A one-dimensional cluster A₂BC with contact forces

The real line holds two bosons A of mass 3, one particle B of mass 2 and a fixed centre C. H = Σpᵢ²/2mᵢ + Σgᵢⱼδ(xᵢ − xⱼ) over six pairs (ħ = 1), where g(AA) = 1, g(AB) = −4, g(AC) = −1 and g(BC) = 2. Is A₂BC stable, and where is the bottom E of its spectrum?

Decimal bounds are rounded outwards (lower ones down, upper ones up). Percentages come from the printed bounds.

A pair of reduced mass μ has the cusp exp(−κ|x|), with κ = −μg: κ(AA) = −1 × 3/2 = −3/2, κ(AB) = 4 × 6/5 = 24/5, κ(AC) = 1 × 3 = 3 and κ(BC) = −2 × 2 = −4. So AB is bound at −½ × 24/5 × 4 = −48/5 and AC is bound at −½ × 3 × 1 = −3/2.

Share each particle's kinetic energy equally among its attractive pairs (two for A, two for B), which then have reduced masses μ(AB) = 12/5 and μ(AC) = 6. Dropping the AA and BC repulsion leaves E ≥ −Σμg²/2 = −222/5 = −44.4000.

Barta: E is at least the least Hψ/ψ of any positive ψ. The product ψ of the six cusps cancels every δ, and decays in each gap at the rate a = Σκ of the pairs spanning it. With vᵢ = −∂ᵢ ln ψ/mᵢ, the six orderings up to reflection have
ordering | a | v | Hψ/ψ = −Σ½mv² | probability, rounded to sum to 1
AABC | 63/10, 78/5, 2 | −21/10, −31/10, 34/5, 0 | −1323/200 − 2883/200 − 1156/25 = −6727/100 | 0.0491
AACB | 63/10, 78/5, 28/5 | −21/10, −31/10, 0, 14/5 | −1323/200 − 2883/200 − 196/25 = −2887/100 | 0.0176
ABAC | 63/10, 23/10, 2 | −21/10, 2, 1/10, 0 | −1323/200 − 4 − 3/200 = −1063/100 | 0.3334
ABCA | 63/10, 23/10, 63/10 | −21/10, 2, 0, 21/10 | −1323/200 − 4 − 1323/200 = −1723/100 | 0.1058
ACAB | 63/10, 23/10, 28/5 | −21/10, 0, −11/10, 14/5 | −1323/200 − 363/200 − 196/25 = −1627/100 | 0.1191
BAAC | 28/5, 23/10, 2 | −14/5, 11/10, 1/10, 0 | −196/25 − 363/200 − 3/200 = −967/100 | 0.3750
The least value, in AABC, proves E ≥ −6727/100 = −67.2700. The probabilities go as 1/Πa, and averaging with their unrounded values gives E ≤ −14.7439.

The v need not be a gradient. Squaring ∂ᵢ + mᵢvᵢ proves E ≥ −max Σ½mv² whenever the separation speeds of two neighbours, before and after their exchange, add up to at least −2g: −2 for AA, 8 for AB, 2 for AC and −4 for BC. The centre C keeps v = 0. The optimum rounds to this, with v reversed and negated in mirror images.
ordering | v | Σ½mv²
AABC | −0.81, −1.81, 3.95, 0 | 21.5008
AACB | −2.13, −3.13, 0, 0 | 21.5007
ABAC | −3.5, −1.15, 1.09, 0 | 21.47965
ABCA | −1.46, 2, 0, 3.09 | 21.51955
ACAB | −2.31, 0, −1.13, 3.41 | 21.5476
BAAC | −4.34, 1.31, 0.31, 0 | 21.5539
In AABC, for instance, AA has 2 × (−1) = −2, AB has 5.76 + 2.24 = 8 with ABAC and BC has −3.95 + 0 = −3.95 with AACB. Hence E ≥ −21.5539.

For an upper bound, let the rate in a gap depend freely on the two groups that it separates: a = 6.6 for A–ABC, 7.6 for B–A₂C, 3.3 for C–A₂B, 12.6 for A₂–BC and 5.4 for AB–AC.
ordering | probability | v | Σ½mv² | contacts Σga
AABC | 0.1254 | −2.2, −2, 4.65, 0 | 34.88 | 6.6 − 50.4 + 6.6 = −37.2
AACB | 0.0545 | −2.2, −2, 0, 3.8 | 27.70 | 6.6 − 12.6 + 15.2 = 9.2
ABAC | 0.2926 | −2.2, 0.6, 0.7, 0 | 8.355 | −26.4 − 21.6 − 3.3 = −51.3
ABCA | 0.1463 | −2.2, 0.6, 0, 2.2 | 14.88 | −26.4 + 10.8 − 6.6 = −22.2
ACAB | 0.1271 | −2.2, 0, −11/15, 3.8 | 22.51 | −6.6 − 5.4 − 30.4 = −42.4
BAAC | 0.2541 | −3.8, 11/15, 0.7, 0 | 15.98 | −30.4 + 5.4 − 3.3 = −28.3
The unrounded entries give E ≤ −17.5773, and sums of 3, 8 and 24 such functions, with identical particles told apart and then symmetrized, give −17.8499, −18.2698 and −18.4302 (0.88 s).

Against E ≤ −18.4302, relative gaps are 141% for shared kinetic energy, 265% for Barta and 17% for the unrounded v, whose bound is −21.5173 (10 ms). Dropping the AA repulsion lowers that to −23.944. Dropping the BC repulsion lowers that to −24.551.

The same bound on the fragments gives thresholds of at least −19.2517 for C + A₂B, −111/10 for AB + AC, at least −10.5643 for A + ABC, at least −2.0834 for B + A₂C and 0 for A₂ + BC. The upper bound is not below the value for C + A₂B, so stability is left open.